A lower bound worked in full for phosphaethene (H₂CPH), (4e, 4o)

The model geometry is planar Cs, with these bond lengths in Å: C–P 1.67; C–H1 1.09; C–H2 1.09; P–H3 1.43. Angles: H1–C–P 119°, H2–C–P 125°, H3–P–C 97°. Dihedral: H1–C–P–H3 180°. H is the Coulomb Hamiltonian of 4 electrons in the 4 natural orbitals of a ¹A′ CASSCF/cc-pVDZ solution, with 10 inner orbitals (9 a′, 1 a″) kept full.

Orbitals (Cs labels; main atomic weights):
1 (a′): σ(C–P); P 3p 43%, C 2p 38%
2 (a″): π(C–P); P 3p 50%, C 2p 49%
3 (a″): π*(C–P); C 2p 51%, P 3p 49%
4 (a′): σ*(C–P); P 3p 43%, C 2p 23%, C 2s 19%

With E_pq = Σ_σ a†_pσ a_qσ, and leaving out the constant energy of the nuclei and inner orbitals, H = Σ h_pq E_pq + ½ Σ (pq|rs)(E_pq E_rs − δ_qr E_ps). The integrals below, rounded to whole millihartrees (mEh), define this finite model, whose lower bounds say nothing about the continuum. Those not related to them by permutation symmetry are zero.
h₁₁ = −2025, h₂₂ = −1563, h₃₃ = −1366, h₄₄ = −1198, h₁₄ = −171, h₂₃ = 133
(11|11) = 592, (22|22) = 391, (33|33) = 429, (44|44) = 550, (11|22) = 427, (11|33) = 430, (11|44) = 550, (22|33) = 398, (22|44) = 421, (33|44) = 439
(12|12) = 40, (13|13) = 19, (14|14) = 129, (23|23) = 122, (24|24) = 26, (34|34) = 35
(11|14) = 88, (11|23) = −58, (12|13) = −15, (12|24) = 1, (12|34) = −33, (13|24) = −16, (13|34) = 15, (14|22) = 41, (14|23) = −96, (14|33) = 59, (14|44) = 81, (22|23) = −37, (23|33) = −54, (23|44) = −47, (24|34) = −1

Enclose its lowest singlet energy E by a trial state and a certificate short enough to check.

Energy bounds are rounded outwards (lower ones down, upper ones up), and floors on eigenvalues and the certificate's constant are rounded down. Gaps come from the printed energies.

The determinant Φ with occupations |2200⟩ has E₀ = 2h₁₁ + 2h₂₂ + (11|11) + (22|22) + 4(11|22) − 2(12|12) = −4565. These orthogonal functions have its spin:
E₃₂²Φ/2, with coupling to Φ (23|23) = 122, lies −2h₂₂ + 2h₃₃ − (22|22) + (33|33) − 4(11|22) + 4(11|33) + 2(12|12) − 2(13|13) = 486 above it
E₃₂E₄₁Φ, with squared norm 4 and coupling to Φ −2(13|24) + 4(14|23) = −352
E₄₁²Φ/2, with coupling to Φ (14|14) = 129
E₃₁²E₄₂²Φ/4, with coupling to Φ 0
On Φ and these, H − E₀ has the lower triangle [0; 122, 486; −352, −318, 5076; 129, 0, −318, 1616; 0, 129, −352, 122, 2102]. The coefficients 1, −0.2, 0.05, −0.07, 0.02 give E ≤ −4565 − 54.6624/1.0553 ≤ −4616.79. Full CI, which is numerically exact, gives E ≤ −4619.257, so the correlation energy E₀ − E is 54.257 mEh.

On 4 electrons, H is a sum over pairs of K = (h + h′)/3 + v, where h and h′ act on the pair's two electrons and v is their repulsion. A singlet has on average 3 singlet and 3 triplet pairs. Each costs at least K's lowest eigenvalue for its spin (the D condition). The normalized pair 11 has 2×(−2025)/3 + 592 = −758.0, and 12 has (−2025 − 1563)/3 + 427 ± 40. Here are K's blocks, as rounded lower triangles, each with a floor on its eigenvalues that was proved by exact elimination.
Singlet 11, 14, 22, 23, 33, 44: [−758.0; 43.8, −395.3; 40.0, 1.4, −651.0; −21.2, −49.0, 10.4, −456.3; 19.0, 21.2, 122.0, −13.7, −481.7; 129.0, 33.9, 26.0, −1.4, 35.0, −248.7] ≥ −801.8
Singlet 12, 13, 24, 34: [−729.0; −28.7, −681.3; −15.0, −129.0, −473.3; −112.0, 17.0, −3.7, −380.7] ≥ −781.7
Triplet 12, 13, 24, 34: [−809.0; 1.3, −719.3; 17.0, 63.0, −525.3; 80.0, 13.0, −1.7, −450.7] ≥ −827.3
Triplet 14, 23: [−653.3; −17.0, −700.3] ≥ −705.9
So E ≥ −3×801.8 − 3×827.3 = −4887.3, a gap of 494% of the correlation energy.

Holes give the Q condition. The full shell has the Fock elements F₁₁ = −2025 + 592 + 2×427 − 40 + 2×430 − 19 + 2×550 − 129 = 1193, F₂₂ = −1563 + 391 + 2×427 − 40 + 2×398 − 122 + 2×421 − 26 = 1132, F₃₃ = −1366 + 429 + 2×430 − 19 + 2×398 − 122 + 2×439 − 35 = 1421, F₄₄ = −1198 + 550 + 2×550 − 129 + 2×421 − 26 + 2×439 − 35 = 1982, F₁₄ = 182 and F₂₃ = −152, and the energy tr(h + F) = −424. Its 4 holes have −F for h and the same repulsion, and form 3 singlet and 3 triplet pairs.
Singlet 11, 14, 22, 23, 33, 44: [−203.3; 38.7, −379.3; 40.0, 1.4, −363.7; −21.2, −49.0, 19.3, −331.0; 19.0, 21.2, 122.0, −4.7, −518.3; 129.0, 28.8, 26.0, −1.4, 35.0, −771.3] ≥ −803.4
Singlet 12, 13, 24, 34: [−308.0; −22.3, −422.3; −18.7, −129.0, −591.0; −112.0, 13.3, 2.7, −660.3] ≥ −693.1
Triplet 12, 13, 24, 34: [−388.0; 7.7, −460.3; 20.7, 63.0, −643.0; 80.0, 16.7, 4.7, −730.3] ≥ −749.0
Triplet 14, 23: [−637.3; −17.0, −575.0] ≥ −641.7
So E ≥ −424 − 3×803.4 − 3×749.0 = −5081.2, a gap of 851%.

Subtracting squares first does better. Let γ_pq = ⟨E_pq⟩ and Γ_pq,rs = Σ_στ ⟨a†_pσ a†_qτ a_sτ a_rσ⟩ = Γ_qp,sr = Γ_rs,pq in a real state, so that ⟨H⟩ = Σ h_pq γ_pq + ½ Σ (pr|qs) Γ_pq,rs. ‖B‖² is ⟨B†B⟩ summed over any spin components, P†_pq = a†_p↑a†_q↓ + a†_q↑a†_p↓ (one term if p = q), and σ_pq = a†_p σ a_q with Pauli's matrices.
s₁ = ‖E₁₄ − 0.44E₂₃ − 0.2E₃₂ + 0.13E₄₁‖² = 0.0169γ₁₁ + 0.04γ₂₂ + 0.1936γ₃₃ + γ₄₄ + 1.0169Γ₁₄,₄₁ + 0.2336Γ₂₃,₃₂ + 0.26Γ₁₁,₄₄ − 0.5144Γ₁₂,₄₃ − 0.932Γ₁₃,₄₂ + 0.176Γ₂₂,₃₃
s₂ = ‖σ₄₄ + 0.82σ₁₁ + 0.57σ₃₃‖² = 2.0172γ₁₁ + 0.9747γ₃₃ + 3γ₄₄ − 2.0172Γ₁₁,₁₁ − 0.9348Γ₁₃,₁₃ − 1.8696Γ₁₃,₃₁ − 1.64Γ₁₄,₁₄ − 3.28Γ₁₄,₄₁ − 0.9747Γ₃₃,₃₃ − 1.14Γ₃₄,₃₄ − 2.28Γ₃₄,₄₃ − 3Γ₄₄,₄₄
s₃ = ‖P†₁₁ + 0.47P†₁₄ − 0.16P†₂₃ + 0.08P†₄₄‖² = 1.4994 − 1.2209γ₁₁ − 0.0256γ₂₂ − 0.0256γ₃₃ − 0.2273γ₄₄ − 1.0152γ₁₄ + 0.5Γ₁₁,₁₁ + 0.2209Γ₁₄,₁₄ + 0.2209Γ₁₄,₄₁ + 0.0256Γ₂₃,₂₃ + 0.0256Γ₂₃,₃₂ + 0.0032Γ₄₄,₄₄ + 0.94Γ₁₁,₁₄ − 0.32Γ₁₁,₂₃ + 0.08Γ₁₁,₄₄ − 0.1504Γ₁₄,₂₃ − 0.1504Γ₁₄,₃₂ + 0.0752Γ₁₄,₄₄ − 0.0256Γ₂₃,₄₄
s₄ = ‖P†₁₁ + 0.74P†₂₂ + 0.19P†₃₃ + 0.11P†₄₄‖² = 1.5958 − γ₁₁ − 0.5476γ₂₂ − 0.0361γ₃₃ − 0.0121γ₄₄ + 0.5Γ₁₁,₁₁ + 0.2738Γ₂₂,₂₂ + 0.01805Γ₃₃,₃₃ + 0.00605Γ₄₄,₄₄ + 0.74Γ₁₁,₂₂ + 0.19Γ₁₁,₃₃ + 0.11Γ₁₁,₄₄ + 0.1406Γ₂₂,₃₃ + 0.0814Γ₂₂,₄₄ + 0.0209Γ₃₃,₄₄
s₅ = ‖P†₁₃ − 0.68P†₁₂ + 0.08P†₃₄‖² = 2.9376 − 1.4624γ₁₁ − 0.4624γ₂₂ − 1.0064γ₃₃ − 0.0064γ₄₄ − 0.16γ₁₄ + 1.36γ₂₃ + 0.4624Γ₁₂,₁₂ + 0.4624Γ₁₂,₂₁ + Γ₁₃,₁₃ + Γ₁₃,₃₁ + 0.0064Γ₃₄,₃₄ + 0.0064Γ₃₄,₄₃ − 1.36Γ₁₂,₁₃ − 1.36Γ₁₂,₃₁ − 0.1088Γ₁₂,₃₄ − 0.1088Γ₁₂,₄₃ + 0.16Γ₁₃,₃₄ + 0.16Γ₁₃,₄₃
s₆ = ‖P†₂₂ − 0.77P†₁₁ + 0.2P†₃₃ − 0.04P†₄₄‖² = 1.6345 − 0.5929γ₁₁ − γ₂₂ − 0.04γ₃₃ − 0.0016γ₄₄ + 0.29645Γ₁₁,₁₁ + 0.5Γ₂₂,₂₂ + 0.02Γ₃₃,₃₃ + 0.0008Γ₄₄,₄₄ − 0.77Γ₁₁,₂₂ − 0.154Γ₁₁,₃₃ + 0.0308Γ₁₁,₄₄ + 0.2Γ₂₂,₃₃ − 0.04Γ₂₂,₄₄ − 0.008Γ₃₃,₄₄
s₇ = ‖E₁₃ − 0.86E₂₄‖² = γ₃₃ + 0.7396γ₄₄ + Γ₁₃,₃₁ + 0.7396Γ₂₄,₄₂ − 1.72Γ₁₄,₃₂
s₈ = ‖P†₂₃ − 0.48P†₁₄ + 0.47P†₂₂‖² = 2.6817 − 0.2304γ₁₁ − 1.2209γ₂₂ − γ₃₃ − 0.2304γ₄₄ − 0.94γ₂₃ + 0.2304Γ₁₄,₁₄ + 0.2304Γ₁₄,₄₁ + 0.11045Γ₂₂,₂₂ + Γ₂₃,₂₃ + Γ₂₃,₃₂ − 0.4512Γ₁₄,₂₂ − 0.96Γ₁₄,₂₃ − 0.96Γ₁₄,₃₂ + 0.94Γ₂₂,₂₃
s₉ = ‖E₂₃ + 0.48E₁₄ + 0.16E₃₂ − 0.06E₄₁‖² = 0.0036γ₁₁ + 0.0256γ₂₂ + γ₃₃ + 0.2304γ₄₄ + 0.234Γ₁₄,₄₁ + 1.0256Γ₂₃,₃₂ − 0.0576Γ₁₁,₄₄ + 0.0336Γ₁₂,₄₃ + 0.9408Γ₁₃,₄₂ + 0.32Γ₂₂,₃₃
s₁₀ = ‖E₂₄ + 0.86E₁₃‖² = 0.7396γ₃₃ + γ₄₄ + 0.7396Γ₁₃,₃₁ + Γ₂₄,₄₂ + 1.72Γ₁₄,₃₂

In ⟨H⟩ − 309s₁ − 42.6s₂ − 91s₃ − 76s₄ − 20s₅ − 25s₆ − 46.1s₇ − 15.4s₈ − 35s₉ − 22.4s₁₀, these coefficients change:
constant: −1.4994×91 − 1.5958×76 − 2.9376×20 − 1.6345×25 − 2.6817×15.4 ≥ −398.64
γ₁₁: −2025 − 0.0169×309 − 2.0172×42.6 + 1.2209×91 + 76 + 1.4624×20 + 0.5929×25 + 0.2304×15.4 − 0.0036×35 ≈ −1881.56
γ₂₂: −1563 − 0.04×309 + 0.0256×91 + 0.5476×76 + 0.4624×20 + 25 + 1.2209×15.4 − 0.0256×35 ≈ −1479.26
γ₃₃: −1366 − 0.1936×309 − 0.9747×42.6 + 0.0256×91 + 0.0361×76 + 1.0064×20 + 0.04×25 − 46.1 + 15.4 − 35 − 0.7396×22.4 ≈ −1523.41
γ₄₄: −1198 − 309 − 3×42.6 + 0.2273×91 + 0.0121×76 + 0.0064×20 + 0.0016×25 − 0.7396×46.1 + 0.2304×15.4 − 0.2304×35 − 22.4 ≈ −1674.04
γ₁₄: −342 + 1.0152×91 + 0.16×20 ≈ −246.42
γ₂₃: 266 − 1.36×20 + 0.94×15.4 ≈ 253.28
Γ₁₁,₁₁: 296 + 2.0172×42.6 − 0.5×91 − 0.5×76 − 0.29645×25 ≈ 291.02
Γ₁₂,₁₂: 427 − 0.4624×20 ≈ 417.75
Γ₁₂,₂₁: 40 − 0.4624×20 ≈ 30.75
Γ₁₃,₁₃: 430 + 0.9348×42.6 − 20 ≈ 449.82
Γ₁₃,₃₁: 19 + 1.8696×42.6 − 20 − 46.1 − 0.7396×22.4 ≈ 15.98
Γ₁₄,₁₄: 550 + 1.64×42.6 − 0.2209×91 − 0.2304×15.4 ≈ 596.21
Γ₁₄,₄₁: 129 − 1.0169×309 + 3.28×42.6 − 0.2209×91 − 0.2304×15.4 − 0.234×35 ≈ −77.33
Γ₂₂,₂₂: 195.5 − 0.2738×76 − 0.5×25 − 0.11045×15.4 ≈ 160.49
Γ₂₃,₂₃: 398 − 0.0256×91 − 15.4 ≈ 380.27
Γ₂₃,₃₂: 122 − 0.2336×309 − 0.0256×91 − 15.4 − 1.0256×35 ≈ −3.81
Γ₂₄,₄₂: 26 − 0.7396×46.1 − 22.4 ≈ −30.5
Γ₃₃,₃₃: 214.5 + 0.9747×42.6 − 0.01805×76 − 0.02×25 ≈ 254.15
Γ₃₄,₃₄: 439 + 1.14×42.6 − 0.0064×20 ≈ 487.44
Γ₃₄,₄₃: 35 + 2.28×42.6 − 0.0064×20 = 132
Γ₄₄,₄₄: 275 + 3×42.6 − 0.0032×91 − 0.00605×76 − 0.0008×25 ≈ 402.03
Γ₁₁,₁₄: 176 − 0.94×91 = 90.46
Γ₁₁,₂₂: 40 − 0.74×76 + 0.77×25 = 3.01
Γ₁₁,₂₃: −30 + 0.32×91 = −0.88
Γ₁₁,₃₃: 19 − 0.19×76 + 0.154×25 = 8.41
Γ₁₁,₄₄: 129 − 0.26×309 − 0.08×91 − 0.11×76 − 0.0308×25 + 0.0576×35 ≈ 34.27
Γ₁₂,₁₃: −116 + 1.36×20 = −88.8
Γ₁₂,₃₁: −30 + 1.36×20 = −2.8
Γ₁₂,₃₄: −32 + 0.1088×20 ≈ −29.82
Γ₁₂,₄₃: −192 + 0.5144×309 + 0.1088×20 − 0.0336×35 ≈ −32.05
Γ₁₃,₃₄: 30 − 0.16×20 = 26.8
Γ₁₃,₄₂: −192 + 0.932×309 − 0.9408×35 = 63.06
Γ₁₃,₄₃: 118 − 0.16×20 = 114.8
Γ₁₄,₂₂: 2 + 0.4512×15.4 ≈ 8.95
Γ₁₄,₂₃: −66 + 0.1504×91 + 0.96×15.4 ≈ −37.53
Γ₁₄,₃₂: −32 + 0.1504×91 + 1.72×46.1 + 0.96×15.4 − 1.72×22.4 ≈ 37.23
Γ₁₄,₄₄: 162 − 0.0752×91 ≈ 155.16
Γ₂₂,₂₃: −74 − 0.94×15.4 ≈ −88.48
Γ₂₂,₃₃: 122 − 0.176×309 − 0.1406×76 − 0.2×25 − 0.32×35 ≈ 40.73
Γ₂₂,₄₄: 26 − 0.0814×76 + 0.04×25 ≈ 20.81
Γ₂₃,₄₄: −2 + 0.0256×91 ≈ 0.33
Γ₃₃,₄₄: 35 − 0.0209×76 + 0.008×25 ≈ 33.61
Sharing each, unrounded, among its equal moments gives new integrals, and a new K.
Singlet 11, 14, 22, 23, 33, 44: [−672.33; 5.88, −666.32; 3.01, 6.33, −665.19; −0.62, −0.15, −2.86, −624.43; 8.41, 21.21, 40.73, −16.67, −507.31; 34.27, 51.63, 20.81, 0.23, 33.61, −311.97] ≥ −676.12
Singlet 12, 13, 24, 34: [−671.77; −3.59, −669.19; 0.93, −1.47, −660.60; −30.94, 29.73, −5.79, −446.38] ≥ −676.01
Triplet 12, 13, 24, 34: [−733.27; −0.79, −701.15; 1.07, −64.53, −599.60; 1.11, −2.93, −3.79, −710.38] ≥ −733.36
Triplet 14, 23: [−511.65; −37.38, −616.81] ≥ −628.75
So E ≥ −398.64 − 3×676.12 − 3×733.36 = −4627.08, a gap of 14%, and with the short trial state −4627.08 ≤ E ≤ −4616.79.

What each square buys, with the weights optimized afresh each time:
square | E ≥ with those up to it | E ≥ with all but it
s₁ | −4839 | −4742.8
s₂ | −4766.2 | −4760.7
s₃ | −4706.5 | −4655.0
s₄ | −4657.2 | −4702.5
s₅ | −4652.8 | −4643.5
s₆ | −4642.2 | −4650.0
s₇ | −4633.0 | −4630.0
s₈ | −4628.2 | −4631.5
s₉ | −4627.4 | −4627.7
s₁₀ | −4626.1 | −4627.4

A semidefinite program over all squares of aa, a†a† and a†a (DQG) certifies −4620.707 (a gap of 2.7%, in 0.02 s). Adding T1 and T2′, the sums of two squares of cubic operators whose three-electron terms cancel, gives −4619.295 (a gap of 0.070%, in 0.04 s).